Order of two Bloch levels at M in a tetragonal lattice with space group P4/nmm

A particle in the infinite continuum has H = −∇² + V, with

V = −0.1 C₁ + 0.05 C₂ + 0.1 C₃
C₁ = cos z
C₂ = sin x sin z + sin y sin z
C₃ = sin x sin y cos z

The coordinates are the phases bᵢ·r of the cell's reciprocal basis, so ∇² = ∂x² + ∂y² + 0.25∂z², with energies in units of ħ²b₁²/2m. Reciprocal vectors G = (h, j, l) have integer entries, and |G|² = h² + j² + 0.25l².

At Bloch vector k = (1/2, 1/2, 0), sector A is even under (x, y, z) → (−y + π, −x + π, z), and odd under (−x + π, y, z). Sector B is even under (−x + π, y, z), and odd under (−y, x + π, −z). Bound their lowest levels, E_A and E_B, and Δ = E_B − E_A.

Bounds are rounded outwards (lower ones down, upper ones up), and each term in a sum's upper bound is rounded up. Percentages and bounds on Δ come from the printed numbers.

Term by term V ≥ −(0.1×1 + 0.05×2 + 0.1×1) = −0.3, and subdividing the cell proves V ≥ v = −0.201.

Sector A has symmetrized waves of kinetic energy 0.5, 0.75, 0.75, …, of which six are needed.

function | kinetic energy t | mean square
f₁ = sin(x/2 + y/2) − cos(x/2 − y/2) | 0.5 | 1
f₂ = sin(x/2 + y/2) sin z − cos(x/2 − y/2) sin z | 0.75 | 1/2
f₃ = sin(x/2 + y/2) cos z − cos(x/2 − y/2) cos z | 0.75 | 1/2
f₄ = [cos(3x/2 + y/2) + sin(3x/2 − y/2) + cos(x/2 + 3y/2) − sin(x/2 − 3y/2)] cos z | 2.75 | 1
f₅ = [cos(3x/2 + y/2) + sin(3x/2 − y/2) + cos(x/2 + 3y/2) − sin(x/2 − 3y/2)] sin z | 2.75 | 1
f₆ = sin(3x/2 + 3y/2) cos z + cos(3x/2 − 3y/2) cos z | 4.75 | 1/2

C₁f₁ = f₃
C₂f₁ = −f₂ − (1/2) f₅
C₃f₁ = (1/4) f₃ + (1/4) f₄ − (1/4) f₆
Vf₁ = −0.05 f₂ − 0.075 f₃ + 0.025 f₄ − 0.025 f₅ − 0.025 f₆

So f₁ has energy θ = 0.5, and squared couplings (after normalization) w₂ = 0.05²/2 = 0.00125, w₃ = 0.075²/2 = 0.0028125, w₄ = 0.025² = 0.000625, w₅ = 0.025² = 0.000625 and w₆ = 0.025²/2 = 0.0003125. W = V − v is nonnegative with mean 0.201 in f₁, so Cauchy–Schwarz gives W ≥ |Wf₁⟩⟨Wf₁|/⟨f₁, Wf₁⟩ (Aronszajn). This rank-one term lifts the lowest level of −∇² + v from 0.299 to at least E, for any E between that and the next level, 0.549, at which Σ w/(t + v − E) ≤ 0.201²/(E − 0.299) − 0.201. At E = 0.461 the left side is 0.0040625/0.088 + 0.00125/2.088 + 0.0003125/4.088 ≤ 0.0462 + 0.0006 + 0.0001 = 0.0469 and the right is at least 0.0483, so E_A ≥ 0.461. V averages 0 in f₃, so f₁ + u f₃ has energy (0.5 − 0.075 u + 0.375 u²)/(1 + 0.5 u²), and u = 0.29 gives E_A ≤ 0.490.

Sector B starts at t = 0.5, 0.75, 1.5, …, of which five are needed.

function | t | mean square
g₁ = cos(x/2 + y/2) + sin(x/2 − y/2) | 0.5 | 1
g₂ = cos(x/2 + y/2) cos z + sin(x/2 − y/2) cos z | 0.75 | 1/2
g₃ = [sin(3x/2 + y/2) − cos(3x/2 − y/2) + sin(x/2 + 3y/2) + cos(x/2 − 3y/2)] sin z | 2.75 | 1
g₄ = [sin(3x/2 + y/2) − cos(3x/2 − y/2) − sin(x/2 + 3y/2) − cos(x/2 − 3y/2)] cos z | 2.75 | 1
g₅ = cos(3x/2 + 3y/2) cos z − sin(3x/2 − 3y/2) cos z | 4.75 | 1/2

C₁g₁ = g₂
C₂g₁ = (1/2) g₃
C₃g₁ = −(1/4) g₂ − (1/4) g₄ − (1/4) g₅
Vg₁ = −0.125 g₂ + 0.025 g₃ − 0.025 g₄ − 0.025 g₅

Here θ = 0.5, and w₂ = 0.125²/2 = 0.0078125, w₃ = 0.025² = 0.000625, w₄ = 0.025² = 0.000625 and w₅ = 0.025²/2 = 0.0003125. Now W has mean 0.201, and E = 0.444 lies between 0.299 and 0.549. The sum is 0.0078125/0.105 + 0.00125/2.105 + 0.0003125/4.105 ≤ 0.0745 + 0.0006 + 0.0001 = 0.0752, against 0.201²/0.145 − 0.201 ≥ 0.0776, so E_B ≥ 0.444. V averages 0 in g₂, so g₁ + u g₂ has energy (0.5 − 0.125 u + 0.375 u²)/(1 + 0.5 u²), and u = 0.45 gives E_B ≤ 0.472.

So far −0.046 ≤ Δ ≤ 0.011, which leaves the order open. Now let P project on a sector's n functions of least kinetic energy, listed above or not. Ritz's upper bound ignores the rest. Schur's lower bound keeps the couplings to them, but lowers V to −0.201 among them. Aronszajn's lowers W = V + 0.201 ≥ 0 to WP(PWP)⁻¹PW, and also bounds the second level, which Temple's inequality needs.

sector | n | Ritz (upper) | Schur | Aronszajn | Temple | (upper − best lower)/splitting | time
A | 1 | 0.500 | 0.455 | 0.461 | 0.385 | 299% | 4 ms
A | 3 | 0.48469 | 0.48388 | 0.48389 | 0.47837 | 6.1% | 4 ms
A | 10 | 0.484062 | 0.483969 | 0.483969 | 0.482692 | 0.71% | 5 ms
A | 24 | 0.48397321 | 0.48397317 | 0.48397317 | 0.48397233 | 0.00031% | 6 ms
B | 1 | 0.500 | 0.432 | 0.444 | 0.434 | 429% | 4 ms
B | 3 | 0.47156 | 0.47087 | 0.47087 | 0.46628 | 5.3% | 5 ms
B | 7 | 0.47103 | 0.47091 | 0.47091 | 0.46967 | 0.92% | 5 ms
B | 18 | 0.47091990 | 0.47091984 | 0.47091984 | 0.47091881 | 0.00046% | 6 ms

Hence −0.01305337 ≤ Δ ≤ −0.01305327, and B is lower. Among all the levels at this k (uncertified), E_A is shared by bands 3 and 4 and E_B is shared by bands 1 and 2.

First-order perturbation theory gives Δ = 0, missing the splitting. Second order gives 0.5 − 0.0040625/0.25 − 0.00125/2.25 − 0.0003125/4.25 ≈ 0.48312 for A, which is provably too low, by about 6.5% of |Δ|. For B it gives 0.5 − 0.0078125/0.25 − 0.00125/2.25 − 0.0003125/4.25 ≈ 0.46812, which is provably too low, by about 21% of |Δ|.

Against E_A ≈ 0.48397318 (from a more precise calculation), at n = 10 the Ritz value, 0.48406185, is 0.00008867 too high and the Schur bound, 0.48396919, is 0.00000399 too low. The omitted part of the state has mean kinetic energy 4.5 and mean potential −0.03 (uncertified), where the bound assumes −0.201. Giving every omitted function the least of their kinetic energies, 3.5, makes the Schur bound 0.48393423, which multiplies its error by 9.8. Using the floor −0.3 instead makes the Schur bound 0.48396671, which multiplies its error by 1.6.